An expectation value from energy bounds for an oscillator with a non-polynomial term in three dimensions

(a) A particle in three dimensions has H = −∇² + V with V = r² − 16/(1 + r²) + 1/(1 + r²)² (ħ²/2m = 1). E₀ is its lowest energy with angular momentum ℓ = 1. Enclose ⟨r² + 1⟩₀, the average in the eigenstate of energy E₀.
(b) As in (a), with V = 2r² − 16/(1 + r²) + 1/(1 + r²)².

Bounds are rounded outwards (lower ones down, upper ones up). Gaps and percentages come from the rounded numbers as printed.

(a) Writing ψ = rYf(r), with Y a spherical harmonic, makes f a radial function in 5 dimensions, with ∇²f = f″ + 4f′/r and weight r⁴. Put y = 1/(1 + r²) ∈ (0, 1], so that y′ = −2ry², r² = 1/y − 1 and V = 1/y − 1 − 16y + y².

If H + λO ≥ e, then E₀ + λ⟨O⟩₀ ≥ e. With an upper bound on E₀, each sign of λ bounds ⟨O⟩₀ from one side. Here O = 1/y. Take f = (1 − 2y/3)φ with φ = y³, so that f′/φ = r(16y²/3 − 6y). Averaging over the normalized φ², ⟨yⁿ⁺¹⟩/⟨yⁿ⟩ = (2n + 7)/(2(n + 6)), so ⟨1/y⟩ = 2, ⟨y⟩ = 7/12, ⟨y²⟩ = 3/8, ⟨y³⟩ = 33/128 and ⟨y⁴⟩ = 143/768. Then
  norm = ⟨1 − 4y/3 + 4y²/9⟩ = 1 − 7/9 + 1/6 = 7/18
  kinetic = ⟨36y − 100y² + 832y³/9 − 256y⁴/9⟩ = 21 − 75/2 + 143/6 − 143/27 = 55/27
  potential = ⟨1/y − 7/3 − 128y/9 + 197y²/9 − 76y³/9 + 4y⁴/9⟩ = 2 − 7/3 − 224/27 + 197/24 − 209/96 + 143/1728 = −161/64
and E₀ ≤ (55/27 − 161/64)/(7/18) = −827/672 < −1.23. That decimal is used below.

For real W(r), integrating ‖f′ + Wf‖² by parts gives H = A†A + U, with A = d/dr + W and U = V + div W − W², where div W = W′ + 4W/r. As A†A ≥ 0, H ≥ inf U, and a number lies under U if the difference can be written with no negative term.

With λ = 2, V becomes 3/y − 1 − 16y + y². For W = r(17/10 + 5y/3),
  div W = 17/2 + 5y + 10y²/3 and W² = 289/(100y) + 833/300 − 26y/9 − 25y²/9
  U = 11/(100y) + 1417/300 − 73y/9 + 64y²/9
  y(U − 129/50) = 11/100 + 643y/300 − 73y²/9 + 64y³/9 = (y − 3/5)²(73/288 + 64y/9) + (27/160)(y − 1/3)² ≥ 0
so H + 2O ≥ 129/50 = 2.58. Hence ⟨O⟩₀ ≥ (129/50 + 1.23)/2 = 381/200 = 1.905.

With λ = −1, V becomes −1 − 16y + y². For W = r(35y/6 − 43y²/6 + 13y³/3),
  div W = 35y/2 + 9y²/2 − 33y³ + 26y⁴ and W² = 1225y/36 − 4235y²/36 + 6679y³/36 − 5905y⁴/36 + 728y⁵/9 − 169y⁶/9
  U = −1 − 1171y/36 + 4433y²/36 − 7867y³/36 + 6841y⁴/36 − 728y⁵/9 + 169y⁶/9
  U + 127/30 = (y − 3/10)²[(169/9)(y² − 241y/130 + 3/4)² + (16159/300)(y − 2/3)² + (19033/54000 − 433y/1500)] + (1/2)(y − 5/12)² + (8683/900000 − 2137y/225000) ≥ 0
so H − O ≥ −127/30 > −4.234. Hence ⟨O⟩₀ ≤ (−127/30 + 1.23)/(−1) = 901/300 < 3.004.

So 1.905 ≤ ⟨r² + 1⟩₀ ≤ 3.004, a gap of 114% of the observable's standard deviation (0.967). Numerically (uncertified) ⟨r² + 1⟩₀ ≈ 2.3552. On the same scale the lower bound misses it by 47%, and the upper by 67%.

(b) Put y = 1/(1 + r²) ∈ (0, 1], so that y′ = −2ry², r² = 1/y − 1 and V = 2/y − 2 − 16y + y².

Take f = (1 − 3y/4)φ with φ = y^(13/4), so that f′/φ = r(51y²/8 − 13y/2). Averaging over the normalized φ², ⟨yⁿ⁺¹⟩/⟨yⁿ⟩ = 2(n + 4)/(2n + 13), so ⟨1/y⟩ = 11/6, ⟨y⟩ = 8/13, ⟨y²⟩ = 16/39, ⟨y³⟩ = 64/221 and ⟨y⁴⟩ = 896/4199. Then
  norm = ⟨1 − 3y/2 + 9y²/16⟩ = 1 − 12/13 + 3/13 = 4/13
  kinetic = ⟨169y/4 − 1001y²/8 + 7905y³/64 − 2601y⁴/64⟩ = 26 − 154/3 + 465/13 − 2142/247 = 1307/741
  potential = ⟨2/y − 5 − 95y/8 + 191y²/8 − 21y³/2 + 9y⁴/16⟩ = 11/3 − 5 − 95/13 + 382/39 − 672/221 + 504/4199 = −7419/4199
and E₀ ≤ (1307/741 − 7419/4199)/(4/13) = −1/102 < −0.009.

With λ = 3, V becomes 5/y − 2 − 16y + y². For W = r(67/30 + 22y/15),
  div W = 67/6 + 22y/5 + 44y²/15 and W² = 4489/(900y) + 469/300 − 22y/5 − 484y²/225
  U = 11/(900y) + 2281/300 − 36y/5 + 1369y²/225
  y(U − 137/25) = 11/900 + 637y/300 − 36y²/5 + 1369y³/225 = (1369/225)y(y − 810/1369)² + (11/900 − 2747y/410700) ≥ 0
so H + 3O ≥ 137/25 = 5.48. Hence ⟨O⟩₀ ≥ (137/25 + 1/102)/3 = 13999/7650 > 1.829.

With λ = −1, V becomes 1/y − 2 − 16y + y². For W = r(1 + 21y/8 − 15y²/16),
  div W = 5 + 63y/8 + 69y²/16 − 15y³/4 and W² = 1/y + 17/4 − 15y/64 − 159y²/16 + 1485y³/256 − 225y⁴/256
  U = −5/4 − 505y/64 + 61y²/4 − 2445y³/256 + 225y⁴/256
  U + 41/16 = (1 − y)[(y − 2/5)²(251/32 − 225y/256) + (1/8)(y − 13/20)² + 3/640] ≥ 0
so H − O ≥ −41/16 > −2.563. Hence ⟨O⟩₀ ≤ (−41/16 + 1/102)/(−1) = 2083/816 < 2.553.

So 1.829 ≤ ⟨r² + 1⟩₀ ≤ 2.553, a gap of 93% of the observable's standard deviation (0.779). Numerically (uncertified) ⟨r² + 1⟩₀ ≈ 2.1276. On the same scale the lower bound misses it by 38%, and the upper by 55%.